The best order of 5 unequal parallel dipoles on a ring

5 classical particles move on a circle of radius 1: 1 of kind A (moment q = 1), 2 of kind B (moment q = 2), 1 of kind C (moment q = 3) and 1 of kind D (moment q = 4). A pair at chord distance r adds qq′/r³. Find the order in the ground state, and enclose its energy E₀.

Bounds, including the cost of other orders, are rounded outwards (lower ones down, upper ones up), and the closest rival's energy down and its slack up. Percentages come from the printed bounds.

Clusters first. Each pair is best off diametrically opposite, which gives AB 2 × 0.25, AC 1 × 0.375, AD 1 × 0.5, BB 1 × 0.5, BC 2 × 0.75, BD 2 × 1, CD 1 × 1.5. So E₀ ≥ 6.875. The sum of a triple's three such pair energies has the minimum (certified as below) ABB 1.503 (×1), ABC 2.027 (×2), ABD 2.531 (×2), ACD 3.387 (×1), BBC 3.057 (×1), BBD 3.771 (×1), BCD 4.918 (×2). Each pair lies in 3 triples, and dividing the total by 3 gives E₀ ≥ 10.22. The 5 clusters of 4, divided by 3, give 14.32.

In a fixed cyclic order a pair's angle θ stays between 0 and 2π, and with r = 2 sin(θ/2) its energy has a second derivative of at least (3/32)qq′. Under shifts δ with Σqδ = 0, the pairs' Taylor terms ½ × (3/32)qq′(δ − δ′)² add up to (9/16)Σqδ², as Σq = 12. So trial angles with net torques G (per radian) bound their whole order by E ≥ E_trial − Σ (4/9)G²/q. Take ACBBD at 0, 65, 140, 209, 290 degrees. For each later particle, a row gives the distance, the pair energy and the torque on that particle, each calculated from the angles.
A₁ | 1.075, 2.41758, 5.6923 | 1.879, 0.30129, 0.1645 | 1.936, 0.2755, −0.1069 | 1.147, 2.6497, −5.6762
C₂ | 1.218, 3.32445, 6.4988 | 1.902, 0.87185, 0.4249 | 1.848, 1.90215, −1.1818
B₃ | 1.133, 2.7516, 6.0054 | 1.932, 1.10961, 0.446
B₄ | 1.299, 3.65062, 6.4115
particle | G | slack
A₁ | −0.0737 | 0.0024
C₂ | −0.0496 | 0.00036
B₃ | 0.2119 | 0.010
B₄ | −0.0881 | 0.0017
D₅ | −0.0005 | 2.8×10⁻⁸
The rows' pair energies sum to 5.64407 + 6.09845 + 3.86121 + 3.65062. The minimum for ACBBD is therefore in [19.239, 19.255].

trial for ACBBD | lower | upper | gap/E₀
equal spacing | 8 | 20 | 62%
equilibrium rounded to 5° | 19.05 | 19.27 | 1.1%
equilibrium rounded to 1° | 19.239 | 19.255 | 0.083%
equilibrium rounded to 0.1° | 19.25354 | 19.25373 | 0.00099%
Measured from the final upper bound, the cluster bounds leave 64%, 47% and 26%.

The closest rival, ABCBD, taken at 0, 58.7, 133.8, 209.5, 290.6, has the torques 0.008, −0.013, 0.015, −0.007, −0.003, so it can't go below its energy less its slack, 19.3136 − 0.0002 = 19.3134. Certifying all 6 orders (up to rotation and reflection) at their equilibria, in interval arithmetic, took 0.01 s.
rank | order | spacings, each to the nearest degree | E, at least
1 | ACBBD | 65, 75, 69, 81, 70 | 19.25371
2 | ABCBD | 59, 75, 76, 81, 69 | 19.3136
3 | ABDBC | 58, 81, 81, 75, 64 | 19.370
4 | ABBCD | 58, 68, 75, 89, 69 | 19.415
5 | ABBDC | 58, 68, 81, 89, 64 | 19.473
6 | ABCDB | 58, 75, 89, 80, 58 | 19.543
The first equilibrium's energy is at most 19.25372. So 19.25371 ≤ E₀ ≤ 19.25372, and the ground state is ACBBD. Any inequivalent order costs at least 0.059 more, about 0.31% of E₀.